Order of two Bloch levels at Γ in a hexagonal lattice with plane group p6mm

A particle in the infinite continuum has H = −∇² + V, with

V = 0.6 C₁ − 0.6 C₂ − 0.4 C₃
C₁ = cos(2x − y) + cos(x − 2y) + cos(x + y)
C₂ = cos 2x + cos 2y + cos(2x − 2y)
C₃ = cos 3x + cos 3y + cos(3x − 3y)

The coordinates are the phases bᵢ·r of the cell's reciprocal basis, so ∇² = ∂x² + ∂x∂y + ∂y², with energies in units of ħ²b₁²/2m. Reciprocal vectors G = (h, j) have integer entries, and |G|² = h² + hj + j².

At Bloch vector k = (0, 0), sector A is even under (x, y) → (−x + y, y), and odd under (−x, −x + y). Sector B is odd under (−x, −x + y) and (x, x − y). Bound their lowest levels, E_A and E_B, and Δ = E_B − E_A.

Bounds are rounded outwards (lower ones down, upper ones up). Percentages, and bounds on Δ for this V, come from the printed numbers.

Term by term V ≥ −(0.6×3 + 0.6×3 + 0.4×3) = −4.8, and subdividing the cell proves V ≥ v = −2.43.

Sector A has symmetrized waves of kinetic energy 1, 4, 7, …, of which eight are needed.

function | kinetic energy t | mean square
f₁ = sin x − sin y − sin(x − y) | 1 | 3/2
f₂ = sin 2x − sin 2y − sin(2x − 2y) | 4 | 3/2
f₃ = sin(3x − 2y) − sin(3x − y) + sin(2x − 3y) − sin(2x + y) − sin(x − 3y) + sin(x + 2y) | 7 | 3
f₄ = sin 3x − sin 3y − sin(3x − 3y) | 9 | 3/2
f₅ = sin(4x − 3y) − sin(4x − y) + sin(3x − 4y) − sin(3x + y) − sin(x − 4y) + sin(x + 3y) | 13 | 3
f₆ = sin 4x − sin 4y − sin(4x − 4y) | 16 | 3/2
f₇ = sin(5x − 3y) − sin(5x − 2y) + sin(3x − 5y) − sin(3x + 2y) − sin(2x − 5y) + sin(2x + 3y) | 19 | 3
f₈ = sin 5x − sin 5y − sin(5x − 5y) | 25 | 3/2

C₁f₁ = f₁ − f₂ − (1/2) f₃
C₂f₁ = −(1/2) f₁ + (1/2) f₃ + (1/2) f₄
C₃f₁ = −(1/2) f₂ − (1/2) f₃ + (1/2) f₅ + (1/2) f₆
Vf₁ = 0.9 f₁ − 0.4 f₂ − 0.4 f₃ − 0.3 f₄ − 0.2 f₅ − 0.2 f₆
C₁f₂ = −f₁ + (1/2) f₃ − (1/2) f₅
C₂f₂ = −f₂ + (1/2) f₆
C₃f₂ = −(1/2) f₁ + (1/2) f₃ + (1/2) f₇ + (1/2) f₈
Vf₂ = −0.4 f₁ + 0.6 f₂ + 0.1 f₃ − 0.3 f₅ − 0.3 f₆ − 0.2 f₇ − 0.2 f₈

So f₁ has energy θ = 1 + 0.9 = 1.9, and squared couplings (after normalization) w₂ = 0.4² = 0.16, w₃ = 0.4²×2 = 0.32, w₄ = 0.3² = 0.09, w₅ = 0.2²×2 = 0.08 and w₆ = 0.2² = 0.04. Orthogonal to f₁ and f₂, H ≥ t + v ≥ 7 − 2.43 = 4.57. So E = 1.703 is a lower bound if the Schur complement of H − E on f₁ and f₂ is nonnegative. Each other function lowers that by at most the product of its couplings over t + v − E, which leaves 3/2 × [[a, b], [b, c]], with
a = 0.197 − 0.32/2.867 − 0.09/4.867 − 0.08/8.867 − 0.04/11.867 ≥ 0.0545
c = 2.897 − 0.02/2.867 − 0.18/8.867 − 0.09/11.867 − 0.08/14.867 − 0.04/20.867 ≥ 2.8548
|b| = |−0.4 + 0.08/2.867 − 0.12/8.867 − 0.06/11.867| ≤ 0.3907
As a > 0 and ac ≥ b², E_A ≥ 1.703. From above, f₁ + u f₂ has energy (1.9 − 0.8 u + 4.6 u²)/(1 + u²), and u = 0.15 gives E_A ≤ 1.843.

Sector B starts at t = 1, 3, 4, …, of which 14 are needed.

function | t | mean square
g₁ = cos y − cos(x − y) | 1 | 1
g₂ = cos(2x − y) − cos(x + y) | 3 | 1
g₃ = cos 2y − cos(2x − 2y) | 4 | 1
g₄ = cos(3x − y) − cos(2x + y) | 7 | 1
g₅ = cos(3x − 2y) − cos(x + 2y) | 7 | 1
g₆ = cos(2x − 3y) − cos(x − 3y) | 7 | 1
g₇ = cos 3y − cos(3x − 3y) | 9 | 1
g₈ = cos(4x − 2y) − cos(2x + 2y) | 12 | 1
g₉ = cos(4x − y) − cos(3x + y) | 13 | 1
g₁₀ = cos(4x − 3y) − cos(x + 3y) | 13 | 1
g₁₁ = cos(3x − 4y) − cos(x − 4y) | 13 | 1
g₁₂ = cos 4y − cos(4x − 4y) | 16 | 1
g₁₃ = cos(5x − y) − cos(4x + y) | 21 | 1
g₁₄ = cos(5x − 4y) − cos(x + 4y) | 21 | 1

C₁g₁ = −(1/2) g₁ − (1/2) g₃ − (1/2) g₅ − (1/2) g₆
C₂g₁ = (1/2) g₁ + g₂ − (1/2) g₄ + (1/2) g₆ + (1/2) g₇
C₃g₁ = (1/2) g₃ + (1/2) g₄ + (1/2) g₅ − (1/2) g₉ + (1/2) g₁₁ + (1/2) g₁₂
Vg₁ = −0.6 g₁ − 0.6 g₂ − 0.5 g₃ + 0.1 g₄ − 0.5 g₅ − 0.6 g₆ − 0.3 g₇ + 0.2 g₉ − 0.2 g₁₁ − 0.2 g₁₂
C₁g₂ = −(1/2) g₂ − (1/2) g₇ + (1/2) g₈
C₂g₂ = g₁ − (1/2) g₄ + (1/2) g₆ + (1/2) g₉ + (1/2) g₁₀
C₃g₂ = −(1/2) g₂ − (1/2) g₈ + (1/2) g₁₃ + (1/2) g₁₄
Vg₂ = −0.6 g₁ − 0.1 g₂ + 0.3 g₄ − 0.3 g₆ − 0.3 g₇ + 0.5 g₈ − 0.3 g₉ − 0.3 g₁₀ − 0.2 g₁₃ − 0.2 g₁₄

Here θ = 1 − 0.6 = 0.4, and w₂ = 0.6² = 0.36, w₃ = 0.5² = 0.25, w₄ = 0.1² = 0.01, w₅ = 0.5² = 0.25, w₆ = 0.6² = 0.36, w₇ = 0.3² = 0.09, w₉ = 0.2² = 0.04, w₁₁ = 0.2² = 0.04 and w₁₂ = 0.2² = 0.04. Keeping g₁ and g₂, with E = −0.061 below 4 − 2.43:
a = 0.461 − 0.25/1.631 − 0.62/4.631 − 0.09/6.631 − 0.08/10.631 − 0.04/13.631 ≥ 0.1498
c = 2.961 − 0.18/4.631 − 0.09/6.631 − 0.25/9.631 − 0.18/10.631 − 0.08/18.631 ≥ 2.8613
|b| = |−0.6 − 0.21/4.631 − 0.09/6.631 + 0.06/10.631| ≤ 0.6533
As a > 0 and ac ≥ b², E_B ≥ −0.061. From above, g₁ + u g₂ has energy (0.4 − 1.2 u + 2.9 u²)/(1 + u²), and u = 0.23 gives E_B ≤ 0.264.

So far −1.904 ≤ Δ ≤ −1.439, which already puts B lower. Now let P project on a sector's n functions of least kinetic energy, listed above or not. Ritz's upper bound ignores the rest. Schur's lower bound keeps the couplings to them, but lowers V to −2.43 among them. Aronszajn's lowers W = V + 2.43 ≥ 0 to WP(PWP)⁻¹PW, and also bounds the second level, which Temple's inequality needs.

sector | n | Ritz (upper) | Schur | Aronszajn | Temple | (upper − best lower)/splitting | time
A | 1 | 1.90 | 1.25 | 1.30 | −2.20 | 36% | 3 ms
A | 3 | 1.790 | 1.742 | 1.744 | 1.669 | 2.8% | 3 ms
A | 7 | 1.75607 | 1.75558 | 1.75560 | 1.75267 | 0.028% | 3 ms
A | 17 | 1.75564359 | 1.75564352 | 1.75564352 | 1.75564238 | 4.2×10⁻⁶% | 4 ms
B | 1 | 0.40 | −0.30 | −0.16 | −2.32 | 33% | 2 ms
B | 3 | 0.21 | 0.03 | 0.05 | −0.15 | 9.6% | 2 ms
B | 7 | 0.100 | 0.080 | 0.081 | 0.023 | 1.1% | 2 ms
B | 18 | 0.08384 | 0.08363 | 0.08364 | 0.08203 | 0.012% | 3 ms
B | 41 | 0.08365363 | 0.08365354 | 0.08365355 | 0.08365214 | 4.8×10⁻⁶% | 5 ms

Hence −1.67199004 ≤ Δ ≤ −1.67198989, and B is lower. Among all the levels at this k (uncertified), E_A is band 7 and E_B is shared by bands 2 and 3.

First-order perturbation theory gives Δ = −1.5. Second order gives 1.9 − 0.16/3 − 0.32/6 − 0.09/8 − 0.08/12 − 0.04/15 ≈ 1.773 for A, which is provably too high, by about 1.0% of |Δ|. For B it gives 0.4 − 0.36/2 − 0.25/3 − 0.62/6 − 0.09/8 − 0.08/12 − 0.04/15 ≈ 0.013, which is provably too low, by about 4.2% of |Δ|.

By Hellmann–Feynman, ⟨C⟩ is a level's slope in that term's amplitude. The means in the converged states are uncertified, and the last column is proved.

term | mean in f₁ | in state A | in g₁ | in state B | Δ without the term
C₁ | 1 | 0.56 | −1/2 | −0.75 | [−0.761, −0.760]
C₂ | −1/2 | −0.30 | 1/2 | 1.06 | [−0.971, −0.970]
C₃ | 0 | −0.20 | 0 | 0.20 | [−1.53, −1.52]